Certifying the spin gap of cyclopentadienone in the Pariser–Parr–Pople model

The molecule is C₅H₄O, with the SMILES O=C1C=CC=C1. Its six heavy atoms, numbered in that order, have one π orbital each, and the six bonds are 1–2–3–4–5–6 and 2–6. The Hamiltonian is H = −t Σ hᵢⱼ + Σ εᵢnᵢ + U Σ nᵢ↑nᵢ↓ + Σ Vᵢⱼ(nᵢ − 1)(nⱼ − 1), where hᵢⱼ = Σσ (c†ᵢσ cⱼσ + h.c.) hops along a bond. Here t = 2.4 eV and U = 11.26 eV. The site energy εᵢ is −4 eV on oxygen 1, and 0 elsewhere. The geometry is idealized as flat, with bonds of 1.4 Å, regular rings and radial bonds from the rings. The last sum has each pair of atoms once. At r Å apart, Vᵢⱼ is Ohno's form U/√(1 + (Ur/14.4)²) rounded to 0.01 eV, which at the shortest distances gives 7.59 eV at 1.40 Å, 5.54 eV at 2.265 Å and 5.14 eV at 2.49 Å.

For six π electrons in this finite lattice model, E(S) is the lowest energy with total spin S. Which spin lies lowest, and by how much?

Bounds are rounded outwards (lower ones down, upper ones up, after a tiny safety margin that can shift even round values). Gaps and percentages come from the rounded numbers.

The Hückel levels are −5.8553, −3.9240, −1.4833, −0.8052, 3.8833 and 4.1845 eV, so six free electrons close a shell below a gap of 0.6781 eV. Atom by atom, the frontier orbitals are (0, 0, 0.60, 0.37, −0.37, −0.60) at −1.4833 eV and (0.40, −0.54, −0.29, 0.44, 0.44, −0.29) at −0.8052 eV.

S | multiplets | free electrons | E(S) ≤ (numerical eigenvector)
0 | 175 | −22.53 | −17.010
1 | 189 | −21.85 | −16.017
2 | 35 | −14.04 | −10.880
3 | 1 | −4.00 | −3.999

The trial states suggest Δ = E(1) − E(0) ≈ 0.993 eV, but a positive lower bound on Δ needs a lower bound on E(1) above −17.010 eV. We minimize ⟨H⟩ over moments for which ⟨A†B⟩ is a positive semidefinite matrix, and verify the dual solution in interval arithmetic. The sector enters as ⟨A†Z⟩ = 0 for Z = Σnᵢ − 6 and the total Sᶻ − S and S⁺, which annihilate a multiplet's top state. Moments are averaged over the symmetry (3↔6, 4↔5). Rung 0 draws A and B from 1, cᵢσ, nᵢ, nᵢ↑nᵢ↓, cᵢ↑cᵢ↓ and the spins Sᵢ, and each later rung adds a family, all together with adjoints, spin-rotated images and i ↔ j.

rung | added | moments | seconds | E(0) ≥ | E(1) ≥ | Δ ≥ | Δ ≤
0 | – | 69 and 123 | 0.2 | −21.479 | −19.621 | −2.611 | 5.462
1 | nᵢ↓cᵢ↑ on the 6 atoms | 94 and 173 | 0.2 | −18.831 | −17.663 | −0.653 | 2.814
2 | c†c and cc on all 15 pairs (the D, Q and G conditions) | 270 and 623 | 3.1 | −17.105 | −16.080 | 0.930 | 1.088
3 | Sᶻᵢcⱼ↑ + S⁻ᵢcⱼ↓ on the 6 bonds | 322 and 727 | 3.6 | −17.101 | −16.079 | 0.931 | 1.084
4 | nᵢcⱼ↑ on the 6 bonds | 413 and 916 | 4.8 | −17.086 | −16.068 | 0.942 | 1.069
5 | c†ⱼ↓cᵢ↑cᵢ↓ on the 6 bonds | 536 and 1162 | 6.2 | −17.072 | −16.063 | 0.947 | 1.055
6 | Sᶻᵢcₖ↑ + S⁻ᵢcₖ↓ on the 7 pairs i, k two bonds apart | 686 and 1524 | 12 | −17.057 | −16.054 | 0.956 | 1.040

Rung 2 is the first to prove Δ > 0, and the last bracket is 8.5% as wide as the expected gap. For the other spins, rung 0 without the condition on S⁺ gives E(S) ≥ −13.378 eV for all S ≥ 2. So the ground state is a singlet, and these bounds put every other spin at least 0.956 eV higher. Here the sectors are small enough for verified Cholesky factorizations of H − E. With the numerical eigenvectors they give −17.0102 ≤ E(0) ≤ −17.0101 eV and −16.0175 ≤ E(1) ≤ −16.0174 eV, so 0.9926 ≤ Δ ≤ 0.9928 eV. The differences of each rung's two lower bounds, 1.168, 1.025, 1.022, 1.018, 1.009 and 1.003 eV from rung 1 on, are only estimates. At rung 6, a rotation-invariant mixture with only ⟨S²⟩ ≥ 2 has 686 moments and gives E(1) ≥ −16.178 eV, a loss of 0.124 eV. Keeping Sᶻ = 1 but dropping the condition on S⁺ gives −16.054 eV, with no loss at these digits.

Some uncertified moments at rung 6, beside the symmetry-averaged trial states', are:

moment | S = 0, optimum | S = 0, trial | S = 1, optimum | S = 1, trial
⟨Sᶻ₁⟩ | 0.000 | 0.000 | 0.229 | 0.227
⟨Sᶻ₂⟩ | 0.000 | 0.000 | −0.006 | −0.007
⟨Sᶻ₃⟩ | 0.000 | 0.000 | 0.292 | 0.295
⟨Sᶻ₄⟩ | 0.000 | 0.000 | 0.097 | 0.095
⟨h₁₂⟩ | 1.585 | 1.599 | 1.264 | 1.273
⟨h₂₃⟩ | 0.598 | 0.585 | 0.919 | 0.918
⟨h₃₄⟩ | 1.629 | 1.651 | 0.837 | 0.835
⟨h₄₅⟩ | 0.672 | 0.658 | 1.456 | 1.469
electrons per orbital at −5.8553 | 1.959 | 1.962 | 1.950 | 1.955
electrons per orbital at −3.9240 | 1.869 | 1.874 | 1.816 | 1.817
electrons per orbital at −1.4833 | 1.880 | 1.896 | 1.014 | 1.010
electrons per orbital at −0.8052 | 0.195 | 0.175 | 1.106 | 1.109